Error bounds on the π population of O1 in OHCHCHCHO

C₃H₄O₂ is the planar all-trans zigzag OH–CH–CH–CH–O, numbered 1 to 5 in that order. Its chain bonds lie in the yz plane at ±30° to +y, with the even atoms towards +z, and all its angles are 120°, with the zigzag continued by the H on O1. It has O1–C2 = 1.34, C2–C3 = 1.35, C3–C4 = 1.46, C4–O5 = 1.22, O–H = 0.97 and C–H = 1.09 Å. Ĥ is the Coulomb Hamiltonian of 6 π electrons (32 more are frozen) in 5 orbitals: π₁² π₂² π₃² of Hartree–Fock (RHF) in cc-pVDZ, and the 2 virtual π combinations closest to the STO-3G space. Its rounded integrals define a finite-basis problem, not the continuum one. Energies are in mEh, with totals counted from E(RHF) = −265.640 Eh. The Fock levels are π₁ −605 (73% on O1), π₂ −520 (51% on O5), π₃ −355 (45% on C3), π₄ 186 (36% on C2) and π₅ 363. Percentages are uncertified weights of orbitals on atoms and, below, of vectors in excitations i → a of the RHF determinant (only the largest are listed).

ψ is the lowest of 50 ¹A′ states (in Cs), and A is the π population of O1, the number of electrons in its atomic orbital. Operators are projected on these states. Atomic orbitals are the valence STO-3G functions, projected on the active orbitals and Löwdin-orthogonalized. Enclose ⟨A⟩ in ψ from the means E, a and standard deviations σ, Δ of Ĥ, A in trial states φ: the normalized Møller–Plesset wavefunctions through a given order. A sharp floor under the second level may be used. Bounds are rounded outwards. Widths are taken from the printed bounds; other table entries, intermediate steps and diagnostics use unrounded values.

As an exception, ratios quoted in the text come from the printed numbers. Bounds on sin θ are rounded up, and the worst-case cos θ down.

The one-electron matrix of A has the rounded eigenvalues 0 (×4), 1. Filling the unrounded ones from either end with 3 pairs gives A₋ = 0 ≤ A ≤ A₊ = 2. Shell by shell, RHF gives 2×0.7339 (π₁) + 2×0.0516 (π₂) + 2×0.1522 (π₃) ≈ 1.875. The determinant's Δ² = 2×0.184² (π₁ → π₄) + 2×0.109² (π₁ → π₅) + 2×0.0837² (π₃ → π₄) + 2×0.0498² (π₃ → π₅) + 2×0.0487² (π₂ → π₄) + 2×0.0290² (π₂ → π₅) ≈ 0.342², and its σ² = 205² is 17% π₂² → π₄², 17% π₂² → π₄ π₅ and 14% π₃² → π₄². The second ¹A′ level (79% π₃ → π₄), rounded down, is β = 303. A verified Cholesky factorization of Ĥ − β plus a rank-one term proves that only ψ lies below it (this step needs the whole matrix, and is not timed below).

Write ψ = φ cos θ + χ sin θ, with χ ⊥ φ. Any admixture of levels above β adds to the spread of φ's energy, so (Temple, Eckart) tan θ ≤ σ/(β − E), which for order 1 is 86.50/(303 + 40.4): at worst, sin θ = 0.2443 and cos θ = 0.9696. If B ⪰ 0 has mean b in φ, Cauchy–Schwarz gives ⟨B⟩ ≥ ⟨ψ|B|φ⟩²/b ≥ (b cos θ − Δ sin θ)²/b for a positive bracket (Weinhold). Here a = 1.875 and Δ = 0.3346. For B = A the bracket is 1.875×0.9696 − 0.3346×0.2443 = 1.736, so ⟨A⟩ ≥ 1.736²/1.875 ≈ 1.60. For B = 2 − A the bracket is 0.125×0.9696 − 0.3346×0.2443 = 0.039, so ⟨A⟩ ≤ 2 − 0.039²/0.125 ≈ 1.99.

The same steps for each trial state, with the milliseconds taken to find it, give:
φ | dimension | ms | E | σ | a | Δ | sin θ ≤ | lower | upper
RHF | 1 | <0.1 | 0.0 | 205 | 1.875 | 0.342 | 0.560 | 0.99 | A₊
order 1 | 28 | 0.1 | −40.4 | 86.5 | 1.875 | 0.335 | 0.245 | 1.60 | 1.99
order 2 | 50 | 0.2 | −48.2 | 43.1 | 1.876 | 0.334 | 0.122 | 1.76 | 1.95
order 3 | 50 | 0.2 | −50.2 | 22.8 | 1.879 | 0.330 | 0.0644 | 1.828 | 1.918
order 4 | 50 | 0.3 | −50.8 | 12.1 | 1.881 | 0.327 | 0.0341 | 1.856 | 1.903
order 6 | 50 | 0.4 | −50.9 | 3.15 | 1.883 | 0.325 | 0.00891 | 1.877 | 1.889
order 8 | 50 | 0.5 | −50.9 | 0.738 | 1.8836 | 0.324 | 0.00209 | 1.8822 | 1.8850

The RHF value, 1.87547, is first excluded by order 6, and order 8 proves that correlation in this space raises ⟨A⟩ by 0.0067 to 0.0096. The width at order 8 is 34% of 0.00813, the distance from RHF's 1.87547 to the uncertified true 1.88360.

Diagonalization (uncertified) gives E₀ = −50.94 and ⟨A⟩ = 1.88360, and locates the slack. For some of the trial states, the table compares the bound on sin θ that an exact E₀ would allow with the true value, and then shows what the error χ is made of and how much it changes ⟨A⟩:
φ | E − E₀ | Eckart's √((E − E₀)/(β − E₀)) | true sin θ | χ | cosine of χ and (A − a)φ | linear term, sin 2θ ⟨χ, Aφ⟩ | ⟨A⟩ − a
order 1 | 11 | 0.18 | 0.13 | 68% doubles | 0.092 | 0.0080 | 0.0085
order 2 | 2.7 | 0.088 | 0.069 | 53% doubles | 0.17 | 0.0078 | 0.0077
order 3 | 0.71 | 0.045 | 0.035 | 47% doubles | 0.21 | 0.0049 | 0.0049
order 4 | 0.18 | 0.023 | 0.017 | 48% doubles | 0.23 | 0.0026 | 0.0026
order 6 | 0.011 | 0.0055 | 0.0039 | 56% doubles | 0.19 | 0.00047 | 0.00047

At order 2, the bound on sin θ is 1.8 times the truth: it allows for an error only 354 above E₀, while the root-mean-square excitation is 621. For order 2, (A − a)φ is 95% singles and χ mainly doubles, and taking the two as parallel overstates the linear term 5.9-fold.

With order 8's sin θ ≤ 0.00209, the same quantity at some other places is bounded too:
place | range | RHF | a | Δ | lower | upper
C2 | [0, 2] | 0.8968 | 0.9478 | 0.595 | 0.9453 | 0.9504
C3 | [0, 2] | 1.1282 | 1.0934 | 0.594 | 1.0908 | 1.0959
C4 | [0, 2] | 0.7486 | 0.8066 | 0.585 | 0.8041 | 0.8091
O5 | [0, 2] | 1.3509 | 1.2686 | 0.555 | 1.2662 | 1.2709

This proves the order C4 < C2 < C3 < O5 < O1.

Varying O1–C2, with new orbitals, order 8 gives:
O1–C2 | β − E | σ | sin θ ≤ | range | a | Δ | lower | upper
1.20 Å | 342 | 0.697 | 0.00204 | [0, 2] | 1.8145 | 0.397 | 1.8128 | 1.8161
1.34 Å | 354 | 0.738 | 0.00209 | [0, 2] | 1.8836 | 0.324 | 1.8822 | 1.8850
1.50 Å | 359 | 0.754 | 0.00210 | [0, 2] | 1.9338 | 0.250 | 1.9327 | 1.9349
1.60 Å | 358 | 0.757 | 0.00212 | [0, 2] | 1.9540 | 0.210 | 1.9530 | 1.9549

So ⟨A⟩ rises at each step from 1.20 Å to 1.60 Å.